Ground-state bootstrap of a soft mode with three components

On the whole of ℝ³, with ħ = 1, H = ½(p_x² + p_y² + p_z²) + V and
  V = −(x² + y² + z²) + 0.25(x² + y² + z²)² + 2(x²y² + x²z² + y²z²) − x − 3xyz.
Bound the ground energy E₀ on both sides.

Bounds, including derived ones, are rounded outwards (lower ones down, upper ones up). Widths and growth factors come from the printed numbers, and keep two significant digits.

Expanded, V = 0.25x⁴ + 2.5x²y² + 2.5x²z² + 0.25y⁴ + 2.5y²z² + 0.25z⁴ − 3xyz − x² − y² − z² − x. The ground state is invariant under (y, z) → (−y, −z) and (y, z) → (z, y). The partial derivatives of V are
  V_x = x³ + 5xy² + 5xz² − 3yz − 2x − 1
  V_y = 5x²y + y³ + 5yz² − 3xz − 2y
  V_z = 5x²z + 5y²z + z³ − 3xy − 2z
Stationarity, ⟨[H, O]⟩ = 0, gives
  O = xp_x: ⟨p_x²⟩ = ⟨x⁴⟩ + 5⟨x²y²⟩ + 5⟨x²z²⟩ − 3⟨xyz⟩ − 2⟨x²⟩ − ⟨x⟩
  O = yp_y: ⟨p_y²⟩ = 5⟨x²y²⟩ + ⟨y⁴⟩ + 5⟨y²z²⟩ − 3⟨xyz⟩ − 2⟨y²⟩
  O = p_x: ⟨x³⟩ + 5⟨xy²⟩ + 5⟨xz²⟩ − 3⟨yz⟩ − 2⟨x⟩ − 1 = 0
So E₀ = ⟨ε⟩, with ε = 0.75x⁴ + 7.5x²y² + 7.5x²z² + 0.75y⁴ + 7.5y²z² + 0.75z⁴ − 7.5xyz − 2x² − 2y² − 2z² − 1.5x.

Every state has ⟨O†O⟩ ≥ 0, and the ground state also has ⟨O†[H, O]⟩ ≥ 0, as O cannot lower its energy. For O = ∂_x + W, with a polynomial W, these are ⟨P⟩ ≥ 0 and ⟨N⟩ ≥ 0, where
  P = xV_x + W² − W_x, N = ½V_xx − 2WV_x + 0.5|∇W|², and likewise in the other variables.

From below:
  O = ∂_x − 0.7 + 0.6x + 0.2x² + 0.3y² − 1.7yz + 0.3z²: P₁ = 1.04x⁴ + 5.12x²y² − 0.68x²yz + 5.12x²z² + 0.09y⁴ − 1.02y³z + 3.07y²z² − 1.02yz³ + 0.09z⁴ + 0.24x³ + 0.36xy² − 5.04xyz + 0.36xz² − 1.92x² − 0.42y² + 2.38yz − 0.42z² − 2.24x − 0.11
  O = ∂_y + 0.6y + 0.1z + 0.7xy − 1.3xz: P₂ = 5.49x²y² − 1.82x²yz + 1.69x²z² + y⁴ + 5y²z² + 0.84xy² − 4.42xyz − 0.26xz² − 1.64y² + 0.12yz + 0.01z² − 0.7x − 0.6
  O = ∂_z + 0.1y + 0.6z − 1.3xy + 0.7xz: P₃ = 1.69x²y² − 1.82x²yz + 5.49x²z² + 5y²z² + z⁴ − 0.26xy² − 4.42xyz + 0.84xz² + 0.01y² + 0.12yz − 1.64z² − 0.7x − 0.6
  ε − 0.5P₁ − 0.5P₂ − 0.5P₃ = 0.23x⁴ + 1.35x²y² + 2.16x²yz + 1.35x²z² + 0.205y⁴ + 0.51y³z + 0.965y²z² + 0.51yz³ + 0.205z⁴ − 0.12x³ − 0.47xy² − 0.56xyz − 0.47xz² − 1.04x² − 0.975y² − 1.31yz − 0.975z² + 0.32x + 0.655
This equals −0.66 + Σ vᵀGv, where the positive pivots of G's Gaussian elimination show that it is a sum of squares:
  v = (z², yz, y², x², x, 1), G = [0.205, 0.255, 0.2, 0.21, −0.065, −0.5075; 0.255, 0.565, 0.255, 0.3, −0.06, −0.668; 0.2, 0.255, 0.205, 0.21, −0.065, −0.5075; 0.21, 0.3, 0.21, 0.23, −0.06, −0.54; −0.065, −0.06, −0.065, −0.06, 0.04, 0.16; −0.5075, −0.668, −0.5075, −0.54, 0.16, 1.315], pivots ≈ 0.21, 0.25, 0.0097, 0.0070, 0.015, 0.025
  v = (xz, xy, z, y), G = [0.93, 0.78, −0.17, −0.11; 0.78, 0.93, −0.11, −0.17; −0.17, −0.11, 0.04, 0.013; −0.11, −0.17, 0.013, 0.04], pivots ≈ 0.93, 0.28, 0.0051, 0.0042
Hence E₀ ≥ −0.66.

From above:
  O = ∂_x + 2.7x: N₄ = −5.4x⁴ − 27x²y² − 27x²z² + 16.2xyz + 12.3x² + 2.5y² + 2.5z² + 5.4x + 2.645
  O = ∂_y + 3.2y − 0.1z: N₅ = −32x²y² + x²yz − 6.4y⁴ + 0.2y³z − 32y²z² + yz³ + 19.2xyz − 0.6xz² + 2.5x² + 14.3y² − 0.4yz + 2.5z² + 4.125
  O = ∂_z − 0.1y + 3.2z: N₆ = x²yz − 32x²z² + y³z − 32y²z² + 0.2yz³ − 6.4z⁴ − 0.6xy² + 19.2xyz + 2.5x² + 2.5y² − 0.4yz + 14.3z² + 4.125
  −ε − 0.17N₄ − 0.13N₅ − 0.13N₆ − 0.17V_x = 0.168x⁴ + 1.25x²y² − 0.26x²yz + 1.25x²z² + 0.082y⁴ − 0.156y³z + 0.82y²z² − 0.156yz³ + 0.082z⁴ − 0.17x³ − 0.772xy² − 0.246xyz − 0.772xz² − 0.741x² − 0.609y² + 0.614yz − 0.609z² + 0.922x − 1.35215
This equals −3.1 + Σ vᵀGv:
  v = (z², yz, y², x², x, 1), G = [0.082, −0.078, 0.0776, 0.1, −0.101, −0.3555; −0.078, 0.6648, −0.078, −0.145, −0.017, 0.2804; 0.0776, −0.078, 0.082, 0.1, −0.101, −0.3555; 0.1, −0.145, 0.1, 0.168, −0.085, −0.471; −0.101, −0.017, −0.101, −0.085, 0.201, 0.461; −0.3555, 0.2804, −0.3555, −0.471, 0.461, 1.74785], pivots ≈ 0.082, 0.59, 0.0085, 0.039, 0.024, 0.11
  v = (xz, xy, z, y), G = [1.05, 0.015, −0.285, −0.053; 0.015, 1.05, −0.053, −0.285; −0.285, −0.053, 0.102, 0.0266; −0.053, −0.285, 0.0266, 0.102], pivots ≈ 1.1, 1.0, 0.022, 0.022
Hence E₀ ≤ 3.1.

Give weight 1 to x, y and z and weight 2 to each momentum. Both conditions, for all O up to a total weight, and stationarity, for products of two such O, form a semidefinite program in the moments. Its least and greatest ⟨H⟩ bound E₀, and its duals are checked exactly. The width between the bounds is relative to the zero-point energy, E₀ − min V ≈ 3.28.

constraints | free moments | lower | upper | width | seconds
⟨V⟩ with position moments only | 13 | −2.5226 | none | — | 0.03
weight 2, without ⟨O†[H, O]⟩ ≥ 0 | 12 | −0.57 | none | — | 0.04
weight 2 (13 operators) | 17 | −0.57 | 2.52 | 0.94 | 0.08
weight 3 (32 operators) | 45 | 0.712 | 1.09 | 0.12 | 0.2
weight 4 (71 operators) | 85 | 0.75749 | 0.776 | 0.0056 | 2
weight 5 (140 operators) | 165 | 0.7583698 | 0.75853 | 4.9×10⁻⁵ | 14

Trial states give E₀ ≤ 0.97 (Hartree product) and E₀ ≤ 0.7583783 (24 oscillator states a variable). The bootstrap's upper bound passes the first at weight 4.

With constraints left out at weight 4, each bound's distance from the opposite end of the best interval, [0.7583698, 0.7583783], grows by the factor in brackets:

restriction | lower | upper
momenta appear in no product | 0.693 (×74) | 2.42 (×94)
⟨O†O⟩ only without momenta | 0.06 (×790) | 1.44 (×39)
⟨O†O⟩ only to weight 3 | 0.734 (×27) | 1.01 (×14)
no O of weight 4 acts on x | 0.746 (×14) | 0.97 (×12)
no O of weight 4 acts on y or z | 0.726 (×36) | 1.05 (×17)

The same constraints bound other means. The further columns are uncertified.

mean of | certified at weight 4 | a loose optimum at weight 2, without ⟨O†[H, O]⟩ ≥ 0 | Hartree product state
x | [0.580, 0.601] | 0.15 | 0.50
x² | [0.699, 0.720] | 0.81 | 0.58
y² | [0.321, 0.332] | 0.77 | 0.28
x²y² | [0.1698, 0.1739] | 0.017 | 0.16
yz | [0.0450, 0.0530] | 0.060 | 0 within 10⁻⁴
x⁴ | [1.180, 1.225] | 1.96 | 0.80
p_x² | [0.780, 0.798] | 0.32 | 0.78

The covariance of x² and y² is in [−0.070, −0.050], so they are anticorrelated. O = y + z − 0.02xy − 0.02xz − 0.12x²y − 0.12x²z − 0.01y³ − 0.14y²z − 0.14yz² − 0.01z³ has zero mean, ⟨O[H, O]⟩ ≤ 0.7351 and ⟨O²⟩ ≥ 0.5586, so E₁ − E₀ ≤ 1.316 (diagonalization gives 1.270). The harmonic approximation min V + ½Σω, with min V ≈ −2.523 and ω ≈ 2.42, 2.50, 3.99, gives 1.932, which is provably too high.